# Aronszajn's intermediate Hamiltonians, which keep a few squares of a positive perturbation: one O–H σ bond and one O–O σ bond of the hydroperoxide ion with its O2–O1–H angle at 125°

The hydroperoxide ion (HO₂⁻, SMILES O[O-], with its heavy atoms numbered from the left), with its O2–O1–H angle set to 125°. Bond lengths in Å: O1–O2 1.46; O1–H 0.96. We keep 4 electrons in 4 localized RHF/cc-pVDZ orbitals, and freeze the other 14. Filled in the mean field: 1 = σ(O1–O2), 2 = σ(O1–H). Empty: 3 = σ*(O1–O2), 4 = σ*(O1–H). The exchange integrals (pq|pq) listed below are rounded up, to keep the repulsion positive.

H = Σ h_pq E_pq + ½ Σ (pq|rs) (E_pq E_rs − δ_qr E_ps), where E_pq = a†_p↑ a_q↑ + a†_p↓ a_q↓. It is defined by these rounded integrals, in units of 10 millihartree, with h_pq = h_qp and (pq|rs) = (qp|rs) = (rs|pq). Any others are zero.
h11 = −235, h22 = −248, h33 = −128, h44 = −134, h12 = −27, h13 = −36, h14 = −4, h23 = −1, h24 = −35, h34 = −2
(11|11) = 78, (11|22) = 53, (11|33) = 67, (11|44) = 49, (22|22) = 82, (22|33) = 43, (22|44) = 70, (33|33) = 73, (33|44) = 41, (44|44) = 67
(12|12) = 4, (13|13) = 20, (14|14) = 3, (23|23) = 3, (24|24) = 19, (34|34) = 2
(11|12) = 3, (11|13) = 9, (11|23) = 3, (11|24) = 14, (11|34) = −2, (22|12) = 5, (22|13) = 15, (22|14) = 3, (22|23) = −3, (22|24) = 9, (22|34) = −1, (33|13) = −5, (33|14) = −1, (33|23) = 4, (33|24) = 11, (33|34) = −2, (44|12) = 3, (44|13) = 13, (44|14) = 2, (44|23) = −3, (44|24) = 5, (44|34) = −1
(12|13) = 3, (12|14) = 2, (12|23) = 2, (12|24) = 2, (12|34) = 1, (13|14) = 1, (13|23) = −2, (13|24) = 6, (13|34) = −1, (14|23) = 1, (14|34) = 2, (23|34) = 1, (24|34) = −2

Proved bounds are rounded outwards, and the gaps between them come from the printed numbers. Means, estimates and other approximate numbers below are rounded one at a time, so a list of them can miss its exact total in the last digit, and one that shows as zero may just be small.

Let E be the lowest energy of 4 electrons in a singlet. The plan is to write H = B + V, where B's spectrum is known and V is positive, and then to keep just enough of V. We use the whole space to decide what to keep. But the proof needs V's action on only a few states, so it also works when there are infinitely many, provided that B has only finitely many levels, and no continuum, below E. Write n1 = E_11, T12 = E_12 + E_21 and so on.

## A trial state

H is small enough to diagonalize numerically, so we use the ground state and its energy to choose a short trial state, allowing up to nine configurations and 30 determinants in all. For an upper bound, mix these configurations, where |↑↓20⟩ means a†_1↑ a†_2↓ a†_3↑ a†_3↓ acting on the vacuum, and so on:
φ1 = |2200⟩
φ2 = |0220⟩
φ3 = |2002⟩
φ4 = |↑↑↓↓⟩ − |↑↓↓↑⟩ − |↓↑↑↓⟩ + |↓↓↑↑⟩
φ5 = |↑↓20⟩ − |↓↑20⟩
φ6 = |↑2↓0⟩ − |↓2↑0⟩
φ7 = |0022⟩
φ8 = |2020⟩
φ9 = |2↑↓0⟩ − |2↓↑0⟩
The determinant |2200⟩ has the energy −2·235 − 2·248 + 78 + 82 + 4·53 − 2·4 = −602. By the Slater–Condon rules, the lower triangle of ⟨φi|H + 602|φj⟩ is
φ1: 0
φ2: 20, 171
φ3: 19, 0, 199
φ4: −22, −22, −22, 852
φ5: 4, −40, 0, −18, 380
φ6: 2, −26, 0, 10, 6, 194
φ7: 0, 19, 20, −22, 0, 0, 378
φ8: 3, 4, 2, 4, −44, −4, 3, 255
φ9: −2, −6, −4, 4, 42, 30, 0, 12, 192
Take ψ = 200 φ1 − 24 φ2 − 18 φ3 + 4 φ4 − 5 φ5 − 6 φ6 + 2 φ7 − 3 φ8 + 3 φ9. Then ⟨ψ|H + 602|ψ⟩ = −198857 and ⟨ψ|ψ⟩ = 41117, so E ≤ −602 − 198857/41117 ≤ −606.83.

## Choosing the solvable part

Taking V to be the whole repulsion would leave a lowest energy of about −1008, which is far too low. So put only the repulsion of the density's fluctuation into V. That is ½ Σ (pq|rs) δE_pq δE_rs, with each δE measured from its mean in φ1, and an exact Cholesky factorization shows that it is a sum of squares. What it leaves of H is
−532 − 25.5 n1 − 32 n2 + 43 n3 + 58.5 n4 − 14 T12 + 8 T13 + 0.5 T14 − 2 T23 + 2.5 T24 − 7 T34
Squaring a_p ± a_q and its adjoint bounds each ±T_pq by n_p + n_q, by 4 − n_p − n_q, and so by 2. Use the first if φ1 has fewer than two electrons in p and q, the second if it has more, and otherwise 2. Putting those squares into V too leaves
B = −614 − 11.5 n1 − 18 n2 + 36 n3 + 51.5 n4

From here on, measure energies from −602, so that the upper bound from ψ is −4.83. With the occupations written in a row, the lowest of B's 20 singlet levels are
−71 for 2200, −23.5 for 1210, −17 for 2110, −8 for 1201, −1.5 for 2101, 24 for 0220, 30.5 for 1120
Each square that we keep will have rank one, so adding it to B can lift only one level past a given energy. So a tight bound needs a square for each level of B below E. If no level lies between E and the energy of ψ, that is four squares.

## Keeping one square

Since V = H − B is positive, the Cauchy–Schwarz inequality gives V ≥ V|ψ⟩⟨ψ|V/⟨ψ|V|ψ⟩. More generally, for several states u,
V ≥ Σ V|u_j⟩ (S⁻¹)_jk ⟨u_k|V, with S_jk = ⟨u_j|V|u_k⟩,
because the difference is (1 − R)† V (1 − R), for R = Σ |u_j⟩ (S⁻¹)_jk ⟨u_k|V. Call B plus the right-hand side H′. It acts on each u just as H does, so it is best to start with a good trial state.
For the normalized ψ, V has a mean of about 63.3, and Vψ has a length of about 66.0, with 98% of its weight on 2200, leaving out any smaller parts.

The lowest levels of H′ are now about −23.55, −17.01 and −8.18. In its lowest state, the part of V that has been left out has a mean of about 120.45.

## The second square

Let w be the lowest state of H′, normalized, and V′ the part of V that is left out. Adding a state χ to the u raises the energy of w by ⟨χ|V′|w⟩²/⟨χ|V′|χ⟩, but the lowest level can't rise past the present second one. For each new square, we evaluate that formula for every configuration of up to six determinants that the u don't already span. The leading candidates are those in the top three, either by that formula or by their weight in w. Here are the leading candidates out of 20 configurations, with computed values.

|2200⟩: weight 0.003 in w, raises its energy by 1.94, new lowest level −23.00
|↑2↓0⟩ − |↓2↑0⟩: weight 0.997 in w, raises its energy by 120.45, new lowest level −17.12
|↑0↓2⟩ − |↓0↑2⟩: weight 0.000 in w, raises its energy by 1.96, new lowest level −22.74
|0220⟩: weight 0.000 in w, raises its energy by 2.15, new lowest level −23.04

Take χ1 = |↑2↓0⟩ − |↓2↑0⟩. For the normalized χ1, V has a mean of about 120.5, and Vχ1 has a length of about 125.6, with 92% of its weight on 1210, 2.3% on 1012 and 2.1% on 0220, leaving out any smaller parts.

The lowest levels of H′ are now about −17.12, −8.20 and −4.98. In its lowest state, the part of V that has been left out has a mean of about 109.16.

## The third square

|2200⟩: weight 0.001 in w, raises its energy by 1.26, new lowest level −16.79
|2↑↓0⟩ − |2↓↑0⟩: weight 0.982 in w, raises its energy by 109.15, new lowest level −8.21
|2↑0↓⟩ − |2↓0↑⟩: weight 0.000 in w, raises its energy by 0.67, new lowest level −17.04
|↑↓20⟩ − |↓↑20⟩: weight 0.000 in w, raises its energy by 2.66, new lowest level −16.54

Take χ2 = |2↑↓0⟩ − |2↓↑0⟩. For the normalized χ2, V has a mean of about 113.0, and Vχ2 has a length of about 116.9, with 93% of its weight on 2110, 3.2% on 1120 and 1.6% on 1210, leaving out any smaller parts.

The lowest levels of H′ are now about −8.21, −4.98 and −1.91. In its lowest state, the part of V that has been left out has a mean of about 95.47.

## The fourth square

|2200⟩: weight 0.053 in w, raises its energy by 0.13, new lowest level −8.18
|2↑0↓⟩ − |2↓0↑⟩: weight 0.000 in w, raises its energy by 1.79, new lowest level −8.11
|↑20↓⟩ − |↓20↑⟩: weight 0.941 in w, raises its energy by 95.40, new lowest level −5.17
|↑↓02⟩ − |↓↑02⟩: weight 0.000 in w, raises its energy by 0.99, new lowest level −7.88
|0220⟩: weight 0.001 in w, raises its energy by 0.03, new lowest level −8.20

Take χ3 = |↑20↓⟩ − |↓20↑⟩. For the normalized χ3, V has a mean of about 102.0, and Vχ3 has a length of about 104.8, with 95% of its weight on 1201 and 2.3% on 2101, leaving out any smaller parts.

The lowest levels of H′ are now about −5.17, −2.12 and 22.89. In its lowest state, the part of V that has been left out has a mean of about 1.22.
The lowest level is now within about 12% of the upper bound, which is our rule for stopping.

## Proving the bound

Completing squares in two different orders shows that the number of levels of H′ below L is the number of levels of B below L, less the number of negative eigenvalues of the Weinstein–Aronszajn matrix
W_jk = S_jk + ⟨u_j|V (B − L)⁻¹ V|u_k⟩.
Take L = −5.18, which has four levels of B below it. With the states as written, and not normalized, the lower triangle of W is about
ψ: −9546
χ1: 833, −1301
χ2: −163, −491, −1893
χ3: −8027, 514, −152, −7028
Gaussian elimination in exact arithmetic, on the unrounded matrix, gives pivots of about −9546, −1228, −1683 and −248, of which four are negative. So H′ has no level below L, and E ≥ −602 − 5.18 = −607.18.

## Result

So −607.18 ≤ E ≤ −606.83 is proved for this Hamiltonian. The window is 0.35 wide (about 3.5 millihartree), against the 4.83 by which the upper bound lies below the mean-field determinant. Diagonalizing in floating point gives E ≈ −606.94, which isn't part of the proof.

# The same method for one O–H σ bond and one O–O σ bond of the hydroperoxide ion with its O2–O1–H angle at 145°

The hydroperoxide ion (HO₂⁻, SMILES O[O-], with its heavy atoms numbered from the left), with its O2–O1–H angle set to 145°. Bond lengths in Å: O1–O2 1.46; O1–H 0.96. We keep 4 electrons in 4 localized RHF/cc-pVDZ orbitals, and freeze the other 14. Filled in the mean field: 1 = σ(O1–O2), 2 = σ(O1–H). Empty: 3 = σ*(O1–O2), 4 = σ*(O1–H). The exchange integrals (pq|pq) listed below are rounded up, to keep the repulsion positive.

H = Σ h_pq E_pq + ½ Σ (pq|rs) (E_pq E_rs − δ_qr E_ps), where E_pq = a†_p↑ a_q↑ + a†_p↓ a_q↓. It is defined by these rounded integrals, in units of 5 millihartree, with h_pq = h_qp and (pq|rs) = (qp|rs) = (rs|pq). Any others are zero.
h11 = −511, h22 = −461, h33 = −247, h44 = −263, h12 = −52, h13 = −69, h14 = −27, h23 = 27, h24 = −69, h34 = −6
(11|11) = 159, (11|22) = 114, (11|33) = 126, (11|44) = 105, (22|22) = 143, (22|33) = 89, (22|44) = 133, (33|33) = 147, (33|44) = 78, (44|44) = 135
(12|12) = 16, (13|13) = 31, (14|14) = 8, (23|23) = 13, (24|24) = 34, (34|34) = 4
(11|12) = −3, (11|13) = 27, (11|14) = 8, (11|23) = −2, (11|24) = 31, (11|34) = −6, (22|12) = 18, (22|13) = 18, (22|14) = 9, (22|23) = −16, (22|24) = 15, (22|34) = −6, (33|12) = −16, (33|13) = −8, (33|23) = 13, (33|24) = 22, (33|34) = −6, (44|12) = 17, (44|13) = 21, (44|14) = 8, (44|23) = −17, (44|24) = 8, (44|34) = −4
(12|13) = 6, (12|14) = 8, (12|23) = −6, (12|34) = 2, (13|14) = 4, (13|23) = −14, (13|24) = 10, (13|34) = −3, (14|23) = −1, (14|24) = 7, (14|34) = 1, (23|24) = −3, (23|34) = 3, (24|34) = −7

Let E be the lowest energy of 4 electrons in a singlet.

## A trial state

H is small enough to diagonalize numerically, so we use the ground state and its energy to choose a short trial state, allowing up to nine configurations and 30 determinants in all. For an upper bound, mix these configurations, where |↑↓20⟩ means a†_1↑ a†_2↓ a†_3↑ a†_3↓ acting on the vacuum, and so on:
φ1 = |2200⟩
φ2 = |2002⟩
φ3 = |0220⟩
φ4 = |↑↓20⟩ − |↓↑20⟩
φ5 = |2020⟩
φ6 = |↑↑↓↓⟩ − |↑↓↓↑⟩ − |↓↑↑↓⟩ + |↓↓↑↑⟩
φ7 = |↑↓02⟩ − |↓↑02⟩
φ8 = |↑2↓0⟩ − |↓2↑0⟩
φ9 = |02↑↓⟩ − |02↓↑⟩
The determinant |2200⟩ has the energy −2·511 − 2·461 + 159 + 143 + 4·114 − 2·16 = −1218. By the Slater–Condon rules, the lower triangle of ⟨φi|H + 1218|φj⟩ is
φ1: 0
φ2: 34, 368
φ3: 31, 0, 422
φ4: 28, 0, −104, 830
φ5: 13, 4, 16, −146, 450
φ6: −42, −36, −36, −70, 2, 1702
φ7: −14, −56, 0, 8, 0, −24, 838
φ8: 0, 0, −70, −20, 12, 26, 14, 430
φ9: 8, 0, −42, 10, 0, −122, −12, −24, 816
Take ψ = 200 φ1 − 17 φ2 − 17 φ3 − 10 φ4 − 8 φ5 + 4 φ6 + 2 φ7 − 3 φ8 − 2 φ9. Then ⟨ψ|H + 1218|ψ⟩ = −346736 and ⟨ψ|ψ⟩ = 40940, so E ≤ −1218 − 346736/40940 ≤ −1226.46.

## Choosing the solvable part

Taking V to be the whole repulsion would leave a lowest energy of about −2034, which is far too low. So put only the repulsion of the density's fluctuation into V. That is ½ Σ (pq|rs) δE_pq δE_rs, with each δE measured from its mean in φ1, and an exact Cholesky factorization shows that it is a sum of squares. What it leaves of H is
−1060 − 72 n1 − 50 n2 + 85.5 n3 + 122.5 n4 − 26 T12 + 14 T13 + 0.5 T14 − 7 T23 + 6 T24 − 25.5 T34
Squaring a_p ± a_q and its adjoint bounds each ±T_pq by n_p + n_q, by 4 − n_p − n_q, and so by 2. Use the first if φ1 has fewer than two electrons in p and q, the second if it has more, and otherwise 2. Putting those squares into V too leaves
B = −1219 − 46 n1 − 24 n2 + 60 n3 + 97 n4

From here on, measure energies from −1218, so that the upper bound from ψ is −8.46. With the occupations written in a row, the lowest of B's 20 singlet levels are
−141 for 2200, −57 for 2110, −35 for 1210, −20 for 2101, 2 for 1201, 27 for 2020, 49 for 1120
Each square that we keep will have rank one, so adding it to B can lift only one level past a given energy. So a tight bound needs a square for each level of B below E. If no level lies between E and the energy of ψ, that is four squares.

## Keeping one square

For the normalized ψ, V has a mean of about 127.6, and Vψ has a length of about 132.1, with 98% of its weight on 2200, leaving out any smaller parts.

The lowest levels of H′ are now about −57.01, −35.00 and −20.00. In its lowest state, the part of V that has been left out has a mean of about 239.01.

## The second square

Here are the leading candidates out of 20 configurations, with computed values.

|2200⟩: weight 0.000 in w, raises its energy by 0.71, new lowest level −56.80
|2↑↓0⟩ − |2↓↑0⟩: weight 1.000 in w, raises its energy by 239.01, new lowest level −35.27
|2↑0↓⟩ − |2↓0↑⟩: weight 0.000 in w, raises its energy by 4.14, new lowest level −56.46
|2020⟩: weight 0.000 in w, raises its energy by 4.28, new lowest level −56.33
|2002⟩: weight 0.000 in w, raises its energy by 0.35, new lowest level −56.88

Take χ1 = |2↑↓0⟩ − |2↓↑0⟩. For the normalized χ1, V has a mean of about 239.0, and Vχ1 has a length of about 248.4, with 93% of its weight on 2110, 2.9% on 2020 and 1.6% on 2101, leaving out any smaller parts.

The lowest levels of H′ are now about −35.27, −20.72 and −9.13. In its lowest state, the part of V that has been left out has a mean of about 243.03.

## The third square

|2↑0↓⟩ − |2↓0↑⟩: weight 0.000 in w, raises its energy by 1.14, new lowest level −35.21
|2020⟩: weight 0.000 in w, raises its energy by 0.10, new lowest level −35.26
|↑2↓0⟩ − |↓2↑0⟩: weight 0.985 in w, raises its energy by 242.90, new lowest level −20.97
|↑0↓2⟩ − |↓0↑2⟩: weight 0.000 in w, raises its energy by 3.08, new lowest level −34.14
|0220⟩: weight 0.000 in w, raises its energy by 6.72, new lowest level −33.81

Take χ2 = |↑2↓0⟩ − |↓2↑0⟩. For the normalized χ2, V has a mean of about 250.0, and Vχ2 has a length of about 261.4, with 91% of its weight on 1210, 3.6% on 0220 and 1.7% on 1012, leaving out any smaller parts.

The lowest levels of H′ are now about −20.97, −9.14 and 1.81. In its lowest state, the part of V that has been left out has a mean of about 217.51.

## The fourth square

|2200⟩: weight 0.000 in w, raises its energy by 0.02, new lowest level −20.96
|2↑0↓⟩ − |2↓0↑⟩: weight 0.963 in w, raises its energy by 217.32, new lowest level −9.14
|2020⟩: weight 0.000 in w, raises its energy by 0.00, new lowest level −20.97
|↑20↓⟩ − |↓20↑⟩: weight 0.000 in w, raises its energy by 5.30, new lowest level −20.48
|0↑2↓⟩ − |0↓2↑⟩: weight 0.000 in w, raises its energy by 1.87, new lowest level −20.39

Take χ3 = |2↑0↓⟩ − |2↓0↑⟩. For the normalized χ3, V has a mean of about 232.0, and Vχ3 has a length of about 241.4, with 92% of its weight on 2101, 2.0% on 1201, 1.6% on 2110 and 1.6% on 0121, leaving out any smaller parts.

The lowest levels of H′ are now about −9.14, 1.14 and 22.70. In its lowest state, the part of V that has been left out has a mean of about 1.83.
The lowest level is now within about 12% of the upper bound, which is our rule for stopping.

## Proving the bound

Take L = −9.15, which has four levels of B below it. With the states as written, and not normalized, the lower triangle of W is about
ψ: −1239
χ1: 986, −2005
χ2: −1113, −546, −4280
χ3: −1278, 1520, −1138, −9291
Gaussian elimination in exact arithmetic, on the unrounded matrix, gives pivots of about −1239, −1220, −1598 and −7556, of which four are negative. So H′ has no level below L, and E ≥ −1218 − 9.15 = −1227.15.

## Result

So −1227.15 ≤ E ≤ −1226.46 is proved for this Hamiltonian. The window is 0.69 wide (about 3.4 millihartree), against the 8.46 by which the upper bound lies below the mean-field determinant. Diagonalizing in floating point gives E ≈ −1226.69, which isn't part of the proof.

# The same method for 4 electrons in 4 orbitals of the hydroperoxide ion with its O2–O1–H angle at 165°

The hydroperoxide ion (HO₂⁻, SMILES O[O-], with its heavy atoms numbered from the left), with its O2–O1–H angle set to 165°. Bond lengths in Å: O1–O2 1.46; O1–H 0.96. We keep 4 electrons in 4 localized RHF/cc-pVDZ orbitals, and freeze the other 14. Filled in the mean field: 1 = σ(O1–O2), 2 = σ(O2–O1–H). Empty: 3 = σ*(O1–O2), 4 = σ*(O1–H). The exchange integrals (pq|pq) listed below are rounded up, to keep the repulsion positive.

H = Σ h_pq E_pq + ½ Σ (pq|rs) (E_pq E_rs − δ_qr E_ps), where E_pq = a†_p↑ a_q↑ + a†_p↓ a_q↓. It is defined by these rounded integrals, in units of 5 millihartree, with h_pq = h_qp and (pq|rs) = (qp|rs) = (rs|pq). Any others are zero.
h11 = −540, h22 = −443, h33 = −236, h44 = −257, h12 = 43, h13 = −59, h14 = −32, h23 = −43, h24 = 68, h34 = −3
(11|11) = 154, (11|22) = 120, (11|33) = 115, (11|44) = 109, (22|22) = 132, (22|33) = 92, (22|44) = 127, (33|33) = 150, (33|44) = 74, (44|44) = 136
(12|12) = 23, (13|13) = 22, (14|14) = 10, (23|23) = 19, (24|24) = 32, (34|34) = 5
(11|12) = 5, (11|13) = 27, (11|14) = 9, (11|23) = 13, (11|24) = −32, (11|34) = −11, (22|12) = −15, (22|13) = 11, (22|14) = 9, (22|23) = 17, (22|24) = −14, (22|34) = −8, (33|12) = 22, (33|13) = −6, (33|14) = −1, (33|23) = −17, (33|24) = −22, (33|34) = −7, (44|12) = −21, (44|13) = 14, (44|14) = 11, (44|23) = 22, (44|24) = −5, (44|34) = −5
(12|14) = −10, (12|23) = −9, (12|24) = −3, (12|34) = −2, (13|14) = 2, (13|23) = 15, (13|24) = −9, (13|34) = −4, (14|23) = 3, (14|24) = −9, (14|34) = −1, (23|24) = −4, (23|34) = −4, (24|34) = 9

Let E be the lowest energy of 4 electrons in a singlet.

## A trial state

H is small enough to diagonalize numerically, so we use the ground state and its energy to choose a short trial state, allowing up to nine configurations and 30 determinants in all. For an upper bound, mix these configurations, where |↑↓20⟩ means a†_1↑ a†_2↓ a†_3↑ a†_3↓ acting on the vacuum, and so on:
φ1 = |2200⟩
φ2 = |2002⟩
φ3 = |↑↓20⟩ − |↓↑20⟩
φ4 = |2020⟩
φ5 = |0220⟩
φ6 = 2|↑↑↓↓⟩ − |↑↓↑↓⟩ − |↑↓↓↑⟩ − |↓↑↑↓⟩ − |↓↑↓↑⟩ + 2|↓↓↑↑⟩
φ7 = |↑↓02⟩ − |↓↑02⟩
φ8 = |0202⟩
φ9 = |0022⟩
The determinant |2200⟩ has the energy −2·540 − 2·443 + 154 + 132 + 4·120 − 2·23 = −1246. By the Slater–Condon rules, the lower triangle of ⟨φi|H + 1246|φj⟩ is
φ1: 0
φ2: 32, 358
φ3: −30, 0, 914
φ4: 19, 5, 154, 414
φ5: 22, 0, 114, 23, 500
φ6: 72, 54, −36, 18, 54, 5046
φ7: 18, 30, 10, 0, 0, 36, 916
φ8: 10, 23, 0, 0, 5, 18, −10, 558
φ9: 0, 22, −18, 10, 32, 72, 30, 19, 832
Take ψ = 500 φ1 − 42 φ2 + 24 φ3 − 29 φ4 − 25 φ5 − 6 φ6 − 9 φ7 − 7 φ8 + 4 φ9. Then ⟨ψ|H + 1246|ψ⟩ = −1947908 and ⟨ψ|ψ⟩ = 255041, so E ≤ −1246 − 1947908/255041 ≤ −1253.63.

## Choosing the solvable part

Taking V to be the whole repulsion would leave a lowest energy of about −2055, which is far too low. So put only the repulsion of the density's fluctuation into V. That is ½ Σ (pq|rs) δE_pq δE_rs, with each δE measured from its mean in φ1, and an exact Cholesky factorization shows that it is a sum of squares. What it leaves of H is
−1052 − 96.5 n1 − 42 n2 + 80 n3 + 123.5 n4 + 25 T12 + 11.5 T13 − 2.5 T14 + 12.5 T23 − 7.5 T24 − 34 T34
Squaring a_p ± a_q and its adjoint bounds each ±T_pq by n_p + n_q, by 4 − n_p − n_q, and so by 2. Use the first if φ1 has fewer than two electrons in p and q, the second if it has more, and otherwise 2. Putting those squares into V too leaves
B = −1220 − 71.5 n1 − 17 n2 + 46 n3 + 89.5 n4

From here on, measure energies from −1246, so that the upper bound from ψ is −7.63. With the occupations written in a row, the lowest of B's 20 singlet levels are
−151 for 2200, −88 for 2110, −44.5 for 2101, −33.5 for 1210, −25 for 2020, 10 for 1201, 18.5 for 2011, 29.5 for 1120
Each square that we keep will have rank one, so adding it to B can lift only one level past a given energy. So a tight bound needs a square for each level of B below E. If no level lies between E and the energy of ψ, that is five squares.

## Keeping one square

For the normalized ψ, V has a mean of about 139.4, and Vψ has a length of about 142.4, with 99% of its weight on 2200, leaving out any smaller parts.

The lowest levels of H′ are now about −88.04, −44.52 and −33.74. In its lowest state, the part of V that has been left out has a mean of about 264.82.

## The second square

Here are the leading candidates out of 20 configurations, with computed values.

|2200⟩: weight 0.001 in w, raises its energy by 1.46, new lowest level −87.68
|2↑↓0⟩ − |2↓↑0⟩: weight 0.999 in w, raises its energy by 264.82, new lowest level −45.74
|2↑0↓⟩ − |2↓0↑⟩: weight 0.000 in w, raises its energy by 6.14, new lowest level −87.16
|2020⟩: weight 0.000 in w, raises its energy by 5.44, new lowest level −87.39
|↑2↓0⟩ − |↓2↑0⟩: weight 0.000 in w, raises its energy by 2.27, new lowest level −87.67

Take χ1 = |2↑↓0⟩ − |2↓↑0⟩. For the normalized χ1, V has a mean of about 265.0, and Vχ1 has a length of about 275.5, with 93% of its weight on 2110, 3.0% on 2020 and 2.0% on 2101, leaving out any smaller parts.

The lowest levels of H′ are now about −45.74, −34.45 and −27.20. In its lowest state, the part of V that has been left out has a mean of about 230.83.

## The third square

|2↑0↓⟩ − |2↓0↑⟩: weight 0.953 in w, raises its energy by 227.55, new lowest level −34.86
|2020⟩: weight 0.005 in w, raises its energy by 0.81, new lowest level −45.71
|↑2↓0⟩ − |↓2↑0⟩: weight 0.004 in w, raises its energy by 0.02, new lowest level −45.74
|↑20↓⟩ − |↓20↑⟩: weight 0.000 in w, raises its energy by 3.83, new lowest level −45.07

Take χ2 = |2↑0↓⟩ − |2↓0↑⟩. For the normalized χ2, V has a mean of about 248.5, and Vχ2 has a length of about 257.5, with 93% of its weight on 2101 and 2.3% on 2110, leaving out any smaller parts.

The lowest levels of H′ are now about −34.86, −27.55 and −8.06. In its lowest state, the part of V that has been left out has a mean of about 258.10.

## The fourth square

|2200⟩: weight 0.011 in w, raises its energy by 0.22, new lowest level −34.84
|2020⟩: weight 0.032 in w, raises its energy by 15.07, new lowest level −34.59
|↑2↓0⟩ − |↓2↑0⟩: weight 0.918 in w, raises its energy by 245.42, new lowest level −27.84
|↑↓20⟩ − |↓↑20⟩: weight 0.000 in w, raises its energy by 5.47, new lowest level −34.36

Take χ3 = |↑2↓0⟩ − |↓2↑0⟩. For the normalized χ3, V has a mean of about 268.5, and Vχ3 has a length of about 281.0, with 91% of its weight on 1210 and 2.9% on 0220, leaving out any smaller parts.

The lowest levels of H′ are now about −27.84, −8.37 and 8.47. In its lowest state, the part of V that has been left out has a mean of about 400.05.

## The fifth square

|2200⟩: weight 0.000 in w, raises its energy by 55.15, new lowest level −16.81
|2020⟩: weight 0.937 in w, raises its energy by 399.90, new lowest level −8.45
|↑↓20⟩ − |↓↑20⟩: weight 0.000 in w, raises its energy by 24.32, new lowest level −25.17

Take χ4 = |2020⟩. For the normalized χ4, V has a mean of about 439.0, and Vχ4 has a length of about 460.0, with 91% of its weight on 2020 and 5.6% on 1120, leaving out any smaller parts.

The lowest levels of H′ are now about −8.45, 8.43 and 16.96. In its lowest state, the part of V that has been left out has a mean of about 6.83.
The lowest level is now within about 12% of the upper bound, which is our rule for stopping.

## Proving the bound

Take L = −8.45, which has five levels of B below it. With the states as written, and not normalized, the lower triangle of W is about
ψ: −141423
χ1: −5911.4, −1609.9
χ2: 8932.4, 612.90, −2856.3
χ3: −18968, 684.20, 591.77, −5082.8
χ4: −4747.6, 2033.3, 223.14, −577.58, −10832
Gaussian elimination in exact arithmetic, on the unrounded matrix, gives pivots of about −141423, −1363, −2250, −885 and −301, of which five are negative. So H′ has no level below L, and E ≥ −1246 − 8.45 = −1254.45.

## Result

So −1254.45 ≤ E ≤ −1253.63 is proved for this Hamiltonian. The window is 0.82 wide (about 4.1 millihartree), against the 7.63 by which the upper bound lies below the mean-field determinant. Diagonalizing in floating point gives E ≈ −1253.82, which isn't part of the proof.